A wire network of seven cells at flux 1/3 per square

1 2 3 · ·
1 1 4 · ·
5 6 6 7 7
6 6 6 · ·

Equal digits mark the unit squares of one cell, and thin wires follow the cells' outlines. With f = 1/3 flux quanta per square, bound the lowest eigenvalue λ of (−i d/ds − a)², where a is the vector potential along a wire and junctions are Kirchhoff. In a superconductor, λ sets the Little–Parks shift of Tc.

Bounds are rounded outwards (lower ones down, upper ones up). Percentages come from the printed bounds.

From the picture's lower left corner, the junctions are at A(1, 4), B(2, 4), C(2, 3), D(3, 3), E(0, 2), F(1, 2), G(2, 2), H(3, 2), I(0, 1), J(3, 1). A ring of length P whose flux is δ from an integer costs at least (2πδ/P)². Share out each wire's kinetic energy among rings:

cells enclosed | wires | P | flux | level | share | share×level ≥
2 | AB AC BC | 4 | 1/3 | π²/36 | 1/10 | 0.0274
3 | BC BD CD | 4 | 1/3 | π²/36 | 1/10 | 0.0274
4 | CD CG DH GH | 4 | 1/3 | π²/36 | 1/10 | 0.0274
5 | EF EI FI | 4 | 1/3 | π²/36 | 1/10 | 0.0274
6 | FG FI GH HJ IJ | 10 | 5/3 | π²/225 | 3/5 | 0.0263
7 | HJ HJ′ | 6 | 2/3 | π²/81 | 3/10 | 0.0365
1, 2 | AB AE BC CG EF FG | 8 | 4/3 | π²/144 | 2/5 | 0.0274
2, 3 | AB AC BD CD | 6 | 2/3 | π²/81 | 1/10 | 0.0121
1, 4, 5, 6 | AC AE CD DH EI HJ IJ | 14 | 10/3 | π²/441 | 1/10 | 0.0022
1, 2, 3, 4, 5, 6, 7 | AB AE BD DH EI HJ′ IJ | 18 | 14/3 | π²/729 | 3/10 | 0.0040

No wire's shares may exceed 1 in all, and each wire collects share×level from every ring through it. The phase θ is for later.

wire | cells beside it | ℓ | θ = 2πf∫x dy | share used | cost per probability
AB | 2 | 1 | 0 | 9/10 | 0.0274 + 0.0274 + 0.0121 + 0.0040 = 0.0709
AC | 1, 2 | 2 | −2π/3 | 3/10 | 0.0274 + 0.0121 + 0.0022 = 0.0417
AE | 1 | 3 | 0 | 4/5 | 0.0274 + 0.0022 + 0.0040 = 0.0336
BC | 2, 3 | 1 | −4π/3 | 3/5 | 0.0274 + 0.0274 + 0.0274 = 0.0822
BD | 3 | 2 | −2π | 1/2 | 0.0274 + 0.0121 + 0.0040 = 0.0435
CD | 3, 4 | 1 | 0 | 2/5 | 0.0274 + 0.0274 + 0.0121 + 0.0022 = 0.0691
CG | 1, 4 | 1 | −4π/3 | 1/2 | 0.0274 + 0.0274 = 0.0548
DH | 4 | 1 | −2π | 1/2 | 0.0274 + 0.0022 + 0.0040 = 0.0336
EF | 1, 5 | 1 | 0 | 1/2 | 0.0274 + 0.0274 = 0.0548
EI | 5 | 1 | 0 | 1/2 | 0.0274 + 0.0022 + 0.0040 = 0.0336
FG | 1, 6 | 1 | 0 | 1 | 0.0263 + 0.0274 = 0.0537
FI | 5, 6 | 2 | −2π/3 | 7/10 | 0.0274 + 0.0263 = 0.0537
GH | 4, 6 | 1 | 0 | 7/10 | 0.0274 + 0.0263 = 0.0537
HJ | 6, 7 | 1 | −2π | 1 | 0.0263 + 0.0365 + 0.0022 = 0.0650
HJ′ | 7 | 5 | −10π/3 | 3/5 | 0.0365 + 0.0040 = 0.0405
IJ | 6 | 5 | 2π | 1 | 0.0263 + 0.0022 + 0.0040 = 0.0325

The cheapest wire bounds the whole, so λ ≥ 0.0325, set by IJ. From above, London's trial state has constant modulus. If its phase winds (1, 0, 1, 0, 0, 2, 1) times around the cells, its loop currents 2πj obey Kirchhoff's equations, with lengths as resistances and winding − flux as the source:

8j₁ − 2j₂ − j₄ − j₅ − j₆ = 1 − 1
−2j₁ + 4j₂ − j₃ = −1/3
−j₂ + 4j₃ − j₄ = 1 − 1/3
−j₁ − j₃ + 4j₄ − j₆ = −1/3
−j₁ + 4j₅ − 2j₆ = −1/3
−j₁ − j₄ − 2j₅ + 10j₆ − j₇ = 2 − 5/3
−j₆ + 6j₇ = 1 − 2/3

Thus j ≈ (−0.03179, −0.06497, 0.13702, −0.05360, −0.08443, 0.01369, 0.05784), and Σj×(right side) ≈ 0.1829. Times 4π², over the total length 29, this gives λ ≤ 0.2490. The windings (1, 0, 0, 0, 0, 2, 1) give the next-lowest value, 0.2777.

Solving on each wire gives an exact count. The levels below k² number Σ⌊kℓ/π⌋ plus the negative pivots of the Hermitian matrix with diagonal Σ cot kℓ and off-diagonals −Σexp(iθ)/sin kℓ.

Here every kℓ is below π, so only the pivots count.

k | pivots, A to J | count
0.36 | 4.33, 4.59, 7.22, 5.24, 5.39, 4.96, 5.00, 4.90, 1.42, 0.0030 | 0
0.3601 | 4.33, 4.59, 7.22, 5.24, 5.39, 4.96, 5.00, 4.90, 1.42, −0.00010 | 1

The count gives 0.129600 ≤ λ ≤ 0.129673. The rings reach 25% of that upper bound, and London's exceeds it by 92%.

The three methods at this and other fields:

flux f | rings' bound, best shares | λ | London's bound | windings
1/16 | 0.0255 | 0.0529 to 0.0530 | 0.0630 | (0, 0, 0, 0, 0, 0, 0)
1/8 | 0.0442 | 0.0835 to 0.0836 | 0.108 | (0, 0, 0, 0, 0, 1, 0)
3/16 | 0.0412 | 0.0880 to 0.0881 | 0.109 | (1, 0, 0, 0, 0, 1, 0)
1/4 | 0.0635 | 0.133 to 0.134 | 0.205 | (1, 0, 0, 0, 0, 1, 1)
1/3 | 0.0333 | 0.129600 to 0.129673 | 0.249 | (1, 0, 1, 0, 0, 2, 1)
3/8 | 0.0414 | 0.118 to 0.119 | 0.275 | (1, 0, 1, 0, 0, 2, 1)
1/2 | 0.0311 | 0.0948 to 0.0949 | 0.285 | (2, 0, 1, 0, 0, 3, 1)